Lower bounds from spin-reflection positivity for an 11-site piece of the square lattice in the extended Hubbard model

The sites, with one orbital each, lie on a square grid:

 1   2   3   4
 5   6   7   8
 9  10
    11

The 14 nearest-neighbour bonds are 1–2–3–4, 5–6–7–8, 9–10–11, 1–5, 2–6, 3–7, 4–8, 5–9 and 6–10. The Hamiltonian is H = −t Σ hᵢⱼ + U Σ nᵢ↑nᵢ↓ + V Σ (nᵢ − 1)(nⱼ − 1), where hᵢⱼ = Σσ (c†ᵢσ cⱼσ + h.c.) hops along a bond. Here t = 1, U = 8 and V = 1.5 on the bonds, so energies are in units of t.

E(M) is the lowest energy of this finite lattice model with 11 electrons and Sᶻ = M, that is, with total spin at least M. We certify these energies and the spin gap.

Bounds are rounded outwards (lower ones down, upper ones up), unless marked ≈. Differences and percentages come from the printed numbers, and errors marked < are rounded up.

Sites 1, 3, 6, 8, 9 and 11 form one sublattice, against five in the other, and we start from half the difference, M = 1/2. Exchange particles and holes for the down spins, with a sign on one sublattice. A state becomes a 462×462 matrix W, indexed by the occupations a of six up electrons and b of six down holes. H acts as L(W) = TW + WT + D∘W, where T is the spinless hopping, ∘ multiplies entries, and D(a, b) = ½Σᵢⱼ Vᵢⱼ(aᵢ − bᵢ)(aⱼ − bⱼ) with Vᵢᵢ = 8. Moving one electron from site 1 to 2 costs D = 8 − 1.5 = 6.5. The matrix V has no eigenvalue below 3.77, so the cross term −a·Vb is minus a Gram matrix.

Replacing a Hermitian W by |W| can't raise that term and changes no other, so some lowest state has W₀ ⪰ 0 (Lieb). If W ≻ 0 and L(W) ⪰ eW, then E(1/2) tr(W₀W) = tr(W₀L(W)) ≥ e tr(W₀W). This matrix form of Barta's bound needs only 462×462 factorizations for 213,444 amplitudes. The one-electron levels are ±2.816, ±1.941, ±1.272, ±0.673, ±0.478 and 0. W = 1 has L(W) = 2T, so the lowest six give e ≈ 2×(−7.180) = −14.360. The best determinant found gives −3.99212 and a converged Lanczos vector −4.81711. Errors below are measured from the latter, as shares of the correlation energy between the two, 0.82499.

The matrix exp(−βT) is a projected spin-density-wave state, and multiplying its entries by exp(−gD), a Jastrow factor, keeps it positive. With tr W² = 1 and δ = 10⁻⁷ added to the diagonal, the largest e and the Rayleigh quotient bracket E(1/2) (a dash is below −100):

β | g = 0 | g = 0.05 | g = 0.1 | g = 0.2 | g = 0.3
0.15 | [−8.8, −3.3] | [−10.1, −2.6] | [−11.1, −2.0] | [−12.6, −1.1] | [−13.4, −0.6]
0.3 | [−10.2, −4.24] | [−7.1, −4.01] | [−8.6, −3.4] | [−11.0, −2.1] | [−12.5, −1.1]
0.4 | [−26, −4.00] | [−6.7, −4.34] | [−7.3, −3.96] | [−10.1, −2.6] | [−12.0, −1.4]
0.7 | [–, −2.0] | [−23, −3.95] | [−6.6, −4.52] | [−8.2, −3.6] | [−10.7, −2.2]
1.5 | [–, 1.8] | [−51, −1.7] | [−17, −3.7] | [−8.5, −4.26] | [−9.9, −2.9]
3 | [–, 3.6] | [−66, −0.1] | [−27, −2.5] | [−12.9, −4.09] | [−12.5, −3.1]

The best lower bound here, at β = 0.7 and g = 0.1, errs by 216%, and the best upper bound, at the same point, by 36%. Lanczos vectors grown from W = 1 needn't be positive, so δ is tuned for their lower bounds.

steps | least eigenvalue of W | δ | E(1/2) ≥ | error | E(1/2) ≤ | error
4 | −0.005 | 0.03 | −6.97 | 261% | −4.289 | 64%
8 | −0.007 | 0.03 | −7.15 | 283% | −4.664 | 19%
12 | −0.006 | 0.03 | −8.33 | 426% | −4.762 | 6.7%
16 | −9×10⁻⁴ | 0.01 | −7.74 | 354% | −4.795 | 2.7%
24 | −0.002 | 0.01 | −7.35 | 307% | −4.8142 | 0.35%
32 | −2×10⁻⁴ | 0.003 | −6.35 | 186% | −4.81698 | 0.016%
48 | 9×10⁻⁵ | 3×10⁻⁵ | −4.857 | 4.8% | −4.81711 | <0.002%

After 158 Lanczos steps, W's eigenvalues begin 0.553, 0.259, 0.233, 0.217 and 0.178. With δ = 10⁻⁹ it proves −4.81713 ≤ E(1/2) ≤ −4.81711, in 1.1 s. Other sectors go the same way.

M | size of W | free electrons | E(M) ≥ | E(M) ≤ | E(M) − E(M − 1)
1/2 | 462 | −14.360 | −4.8172 | −4.8171 | –
3/2 | 330 | −13.404 | −4.4930 | −4.4929 | [0.3241, 0.3243]
5/2 | 165 | −12.058 | −3.8938 | −3.8937 | [0.5991, 0.5993]
7/2 | 55 | −9.514 | −3.0088 | −3.0087 | [0.8849, 0.8851]
9/2 | 11 | −5.632 | −1.7701 | −1.7700 | [1.2386, 1.2388]
11/2 | 1 | 0.000 | 0.0000 | 0.0000 | [1.7700, 1.7701]

So the ground state is a doublet, and the lowest state of higher spin is 0.3241 to 0.3243 above it, against 0.956 for free electrons.